Consistent marginals for the spin-½ XXZ chain with a field along z

Each site n ∈ ℤ has a spin Sₙ of length ½ (ħ = 1), and

H = Σₙ [SˣₙSˣₙ₊₁ + SʸₙSʸₙ₊₁ + 0.5 SᶻₙSᶻₙ₊₁ − 0.25 Sᶻₙ].

Bound the ground-state energy per site, e, by requiring a cluster's density matrix to look translation invariant.

Gaps and percentages come from the printed, rounded numbers.

On S₁S₂S₃, sharing each term equally among its copies gives

K = (1/2) (Sˣ₁Sˣ₂ + Sʸ₁Sʸ₂ + Sˣ₂Sˣ₃ + Sʸ₂Sʸ₃) + (1/4) (Sᶻ₁Sᶻ₂ + Sᶻ₂Sᶻ₃) − (1/12) (Sᶻ₁ + Sᶻ₂ + Sᶻ₃),

whose translates add up to H. The sectors of K begin at 0.25 for total Sᶻ = −3/2 (1 state), −0.380 for −½ (3), −(5 + 3√33)/48 ≈ −0.463202 for ½ (3) and 0 for 3/2 (1). So e ≥ −0.46321 (bounds are verified and rounded outwards). Averaged over translations, the true state has the same reduced density matrix (marginal) on S₁S₂ and S₂S₃, and minimizing ⟨K⟩ under that condition raises the bound to −0.4307. To see what matters, each row below requires one more operator to have the same mean on all its copies in the cluster. Each was picked for its gain and simplicity, from up to 13 tried at that step.

operator | copies' means in the previous optimal density matrix | e ≥ | part of the full gain so far
Sᶻₙ | 0.29, −0.09, 0.29 | −0.4307 | 100%

The multipliers of these conditions add terms that cancel between translates. Rounded, they give the certificate

K′ = 0.5 (Sˣ₁Sˣ₂ + Sʸ₁Sʸ₂) + 0.5 (Sˣ₂Sˣ₃ + Sʸ₂Sʸ₃) + 0.25 Sᶻ₁Sᶻ₂ + 0.25 Sᶻ₂Sᶻ₃ − 0.03 Sᶻ₁ − 0.19 Sᶻ₂ − 0.03 Sᶻ₃.

On ↑↑↓, ↑↓↑, ↓↑↑ the matrix is [[−0.095, 0.25, 0], [0.25, −0.06, 0.25], [0, 0.25, −0.095]]. The sectors of K′ begin at 0.25 for total Sᶻ = −3/2, −0.429 for −½, −0.4315 for ½ and 0 for 3/2. So e ≥ −0.4315. The last row's −0.4307 uses the multipliers before rounding, in a separate certificate.

On S₁…S₄, equal shares give −0.4521, and equal marginals on S₁S₂S₃ and S₂S₃S₄ give −0.4216.

operator | copies' means in the previous optimal density matrix | e ≥ | part of the full gain so far
SˣₙSˣₙ₊₁ + SʸₙSʸₙ₊₁ | −0.46, −0.19, −0.46 | −0.4216 | 100%

Rounded, the multipliers of these conditions give

K″ = 0.25 (Sˣ₁Sˣ₂ + Sʸ₁Sʸ₂) + 0.5 (Sˣ₂Sˣ₃ + Sʸ₂Sʸ₃) + 0.25 (Sˣ₃Sˣ₄ + Sʸ₃Sʸ₄) + 0.125 Sᶻ₁Sᶻ₂ + 0.25 Sᶻ₂Sᶻ₃ + 0.125 Sᶻ₃Sᶻ₄ − 0.0625 Sᶻ₁ − 0.0625 Sᶻ₂ − 0.0625 Sᶻ₃ − 0.0625 Sᶻ₄.

On ↑↑↓↓, ↑↓↑↓, ↑↓↓↑, ↓↑↑↓, ↓↑↓↑, ↓↓↑↑ the matrix is [[0, 0.25, 0, 0, 0, 0], [0.25, −0.125, 0.125, 0.125, 0, 0], [0, 0.125, 0, 0, 0.125, 0], [0, 0.125, 0, 0, 0.125, 0], [0, 0, 0.125, 0.125, −0.125, 0.25], [0, 0, 0, 0, 0.25, 0]]. The lowest sectors of K″ begin at −0.288 for total Sᶻ = −1, −(1 + √33)/16 ≈ −0.42154 for 0 and −0.413 for 1. So e ≥ −0.4216.

Matrix-product states of bond dimension χ give e ≤ −0.371 (χ = 2), −0.3794 (χ = 4), −0.3805 (χ = 8) and −0.3807 (χ = 16 to 32). The best product state found has −0.2604, so the correlation energy is about 0.1203. The table's three lower bounds impose no condition, equal means for the terms of H, and equal marginals. The gap from the third to −0.3807 is given relative to the correlation energy.

cluster | states | no condition | terms of H | marginals | gap | time
S₁S₂ | 4 | −0.625 | −0.625 | −0.625 | 203% | 0.4 s
S₁S₂S₃ | 8 | −0.46321 | −0.4307 | −0.4307 | 42% | 0.03 s
S₁…S₄ | 16 | −0.4521 | −0.4216 | −0.4216 | 34% | 0.04 s
S₁…S₅ | 32 | −0.432 | −0.403 | −0.402 | 18% | 0.06 s
S₁…S₆ | 64 | −0.420 | −0.397 | −0.396 | 13% | 0.1 s
S₁…S₇ | 128 | −0.417 | −0.394 | −0.393 | 10% | 0.2 s
S₁…S₈ | 256 | −0.407 | −0.3895 | −0.3892 | 7.1% | 2 s

Hence −0.3892 ≤ e ≤ −0.3807. The lower bound comes from the marginals on S₁…S₈, by a separate certificate that is not printed. On S₁…S₈, operators outside H close 3% of the gap left at −0.3895.

uncertified mean | optimum on 3 spins | on 8 | trial state
SˣₙSˣₙ₊₁ + SʸₙSʸₙ₊₁ | −0.346 | −0.317 | −0.310
SᶻₙSᶻₙ₊₁ | −0.133 | −0.123 | −0.119
Sᶻₙ | 0.074 | 0.044 | 0.046

The optimum has entropy 0.85 bits on S₁S₂S₃ but 1.16 on S₁S₂, a drop that no translation-invariant state can have. On S₁…S₈ the drop is 0.37 bits.

With coefficient g on O = Sᶻₙ, equal marginals within S₁…S₇ and freshly optimized trial states with χ ≤ 16 give:

g | e ≥ | e ≤ | product state | gap | ⟨O⟩ at the optimum | in the trial state
−0.125 | −0.387 | −0.376 | −0.253 | 8.9% | 0.026 | 0.023
−0.25 | −0.393 | −0.3807 | −0.2604 | 10% | 0.070 | 0.046
−0.375 | −0.402 | −0.388 | −0.273 | 12% | 0.071 | 0.070
−0.5 | −0.411 | −0.398 | −0.292 | 12% | 0.072 | 0.095
−0.75 | −0.4375 | −0.4286 | −0.3438 | 10% | 0.140 | 0.148